Closed-walk bounds for the Γ-matrix Kitaev model on a four-coordinated tetragonal net, K = (2, 3)

Spins 3/2, each with five anticommuting Hermitian matrices Γ that square to 1, sit on an infinite four-coordinated tetragonal net. Its 3D cell has eight sites (A1 to A8), and A4(−1,−1,1) is A4 shifted by (−1,−1,1) cells. Each cell's 16 bonds form two symmetry classes:
class 1, K₁ = 2: A1–A3, A1–A6, A2–A4(−1,−1,1), A2–A7, A3–A8, A4–A5, A5–A7(1,1,0), A6–A8(0,0,1) (making chains)
class 2, K₂ = 3: A1–A2, A1–A2(1,0,−1), A3–A4, A3–A4(0,−1,0), A5–A8, A5–A8(1,0,0), A6–A7, A6–A7(0,1,1) (making chains)
A site uses a different Γ for each of its bonds in H = Σ K ΓᵢΓⱼ. Bound the ground-state energy per site, e, without assuming a flux sector.

Bounds are rounded outwards (lower ones down, upper ones up). Gaps come from the printed bounds.

Kitaev's mapping turns H into free Majorana fermions with conserved bond signs uᵢⱼ = −uⱼᵢ = ±1. For the best signs, e = −⟨|ε|⟩/2, averaged over the eigenvalues ε of Mᵢⱼ = iKuᵢⱼ. Row sums show |ε| ≤ 10. The moments μₙ = ⟨εⁿ⟩ count closed walks, and odd loops cancel against their reverses. Let w₁ be the mean product of iu around these loops, from −1 (π flux) to 1:
w₁: A1–A2–A7–A6, four squares a cell
With ΣK² = 26 at A1,
  μ₂ = 26
  μ₄ = 1158 + 144w₁
  μ₆ = 60788 + 16848w₁
  μ₈ = 3472966 + 1515168w₁ + 124416v
where −1 ≤ v ≤ 1 averages the 40 further loops a cell that 8 steps can trace.

Cauchy–Schwarz gives e ≥ −√μ₂/2 ≥ −2.5496. An even polynomial that touches t = |ε| from above at 3 and 7 uses more:
  53361 + 9223t² − 137t⁴ + t⁶ − 42000t = (t − 3)²(t − 7)²(121 + 20t + t²) ≥ 0.
Averaging gives 42000⟨|ε|⟩ ≤ 195301 − 2880w₁, which is at most 198181, at w₁ = −1. So e ≥ −198181/84000 > −2.3593.

For a trial sector, take u = 1 along each bond as listed, but −1 on A2–A4(−1,−1,1), A3–A8, A1–A2, A3–A4 and A5–A8(1,0,0), repeated in every cell. Then w₁ = −1, and this sector has μ₄ = 1014 and μ₆ = 43940. Hölder's inequality gives e ≤ −√(μ₂³/μ₄)/2 ≤ −2.0816, and polynomials under |ε| of degree 8, 12 and 32 give −2.2193, −2.2567 and −2.2888. An uncertified band sum is −2.2954.

Any even polynomial above |ε| on [0, 10] bounds e from below once every loop is given its worst flux. A linear program picks one of each degree, and Sturm's theorem checks it. The last two columns describe the uncertified optimum, and like the gap they use the loop relations.
degree | loop types | e ≥ | with loop relations | relative gap to −2.2888 | touches at t | w₁
2 | 0 | −2.5496 | −2.5496 | 11% | 5.1 | –
4 | 1 | −2.4709 | −2.4709 | 8.0% | 4.6, 10.0 | −1
6 | 1 | −2.3555 | −2.3555 | 2.9% | 2.8, 6.7 | −1
8 | 6 | −2.3555 | −2.3466 | 2.5% | 2.6, 6.5, 10.0 | −1
10 | 14 | −2.3357 | −2.3244 | 1.6% | 2.1, 5.6, 7.2 | −0.95
12 | 61 | −2.3357 | −2.3193 | 1.3% | 1.8, 5.0, 7.0, 10.0 | −0.98
14 | 338 | −2.3357 | −2.3139 | 1.1% | 1.6, 4.6, 6.8, 7.9 | −0.99
The 11866 loop relations at degree 14 are among the linear inequalities that follow when two loops' signs fix that of a third.

The best lower bound is the table's entry for degree 14 with loop relations, from a separate polynomial that isn't printed. So −2.3139 ≤ e ≤ −2.2888. At degree 14 with the loop relations, w₁ ≥ −0.1 would force e ≥ −2.2882, so over 55% of those squares have π flux.